A particle in a convex octagon

The vertices are A(5, 0), B(8, 2), C(9, 4), D(9, 6), E(3, 9), F(0, 4), G(0, 3) and H(1, 1). Bound the lowest eigenvalue λ of the continuum −∇² with hard walls.

Bounds are rounded outwards (lower ones down, upper ones up), and mean energies are rounded up. Gaps and errors come from the printed bounds.

Each side has a linear function d that vanishes on it, and a point's distance from it is d/|∇d|.

side | function | length | value at (4, 4) | length/distance
AB | d₁ = 3y + 10 − 2x | √13 | 14 | 13/14
BC | d₂ = y + 14 − 2x | √5 | 10 | 1/2
CD | d₃ = 9 − x | 2 | 5 | 2/5
DE | d₄ = 21 − x − 2y | 3√5 | 9 | 5/3
EF | d₅ = 5x + 12 − 3y | √34 | 20 | 17/10
FG | d₆ = x | 1 | 4 | 1/4
GH | d₇ = 2x + y − 3 | √5 | 9 | 5/9
HA | d₈ = x + 4y − 5 | √17 | 15 | 17/15

The area is S = 54.5, the perimeter P = 27.740, and the last column adds up to Q = 7.1341. As 13d₁ + 9d₄ + 7d₅ = 403, the inradius is R ≤ 403/(13√13 + 9√5 + 7√34) ≤ 3.738. With j = 2.4048255… the first zero of J₀, the classical inequalities for convex regions give:

name | inequality | bound
Hersch | λ ≥ (π/2R)² | 0.1765
Makai | λ ≥ (πP/4S)² | 0.1598
Faber–Krahn | λ ≥ πj²/S | 0.3333
Pólya–Szegő | λ ≤ j²Q/2S | 0.3786
Pólya | λ ≤ (πP/2S)² | 0.6393

Next, |∇ψ|² = (1/5)(∂xψ + 2∂yψ)² + (1/5)(2∂xψ − ∂yψ)². The longest chords in these directions are (18/5)×(1, 2) (between H and (23/5, 41/5)) and (46/13)×(2, −1) (between B and (12/13, 72/13)). On a chord t×v, the squared derivative along v costs at least π²/t², so λ ≥ π²(5/324 + 169/10580) ≥ 0.3099.

Barta's bound is the infimum of −∇²φ/φ for a positive φ. With φ = d₁^0.3 d₂^0.7 d₃^0.2 d₄^0.9 d₅^0.9 d₇^0.4 d₈^0.7 that ratio is

2.73/d₁² + 1.05/d₂² + 0.16/d₃² + 0.45/d₄² + 3.06/d₅² + 1.2/d₇² + 3.57/d₈² − 2.94/(d₁d₂) − 0.24/(d₁d₃) + 2.16/(d₁d₄) + 10.26/(d₁d₅) + 0.24/(d₁d₇) − 4.2/(d₁d₈) − 0.56/(d₂d₃) + 16.38/(d₂d₅) + 1.68/(d₂d₇) − 1.96/(d₂d₈) − 0.36/(d₃d₄) + 1.8/(d₃d₅) + 0.32/(d₃d₇) + 0.28/(d₃d₈) − 1.62/(d₄d₅) + 2.88/(d₄d₇) + 11.34/(d₄d₈) − 5.04/(d₅d₇) + 8.82/(d₅d₈) − 3.36/(d₇d₈).

Exact Bernstein coefficients on 15 triangles show it to be at least 0.264. At (4.8, 3.6), where d = (11.2, 8, 4.2, 9, 25.2, 4.8, 10.2, 14.2), it is 0.2648. This bound is below Faber–Krahn's.

Crouzeix–Raviart elements prove λ₂ ≥ 0.821, so Temple's bound is mean − variance/(0.821 − mean). The trial states are d₁d₂d₃d₄d₅d₆d₇d₈ times a polynomial. The mean energy and variance below belong to the polynomial that is best for Temple, and Rayleigh's upper bound has its own.

degree | terms | mean | variance | Temple | Rayleigh | gap/Rayleigh | time
0 | 1 | 0.4688 | 0.11065 | 0.1546 | 0.4688 | 67% | 8 ms
1 | 3 | 0.4186 | 0.06908 | 0.2469 | 0.3997 | 38% | 10 ms
2 | 6 | 0.4300 | 0.06497 | 0.2638 | 0.3727 | 29% | 10 ms
4 | 15 | 0.4302 | 0.0588 | 0.2797 | 0.3566 | 22% | 20 ms
6 | 28 | 0.4172 | 0.05105 | 0.2907 | 0.3519 | 17% | 30 ms
8 | 45 | 0.4057 | 0.0447 | 0.2980 | 0.3503 | 15% | 50 ms

Lehmann–Goerisch with 1226 quintic finite-element functions gives 0.3490943 ≤ λ ≤ 0.3490949. Measured from the latter, Temple's error at degree 8 is about 42 times Rayleigh's. At G, with 153.4°, ψ grows as r^1.17, but these polynomials as r².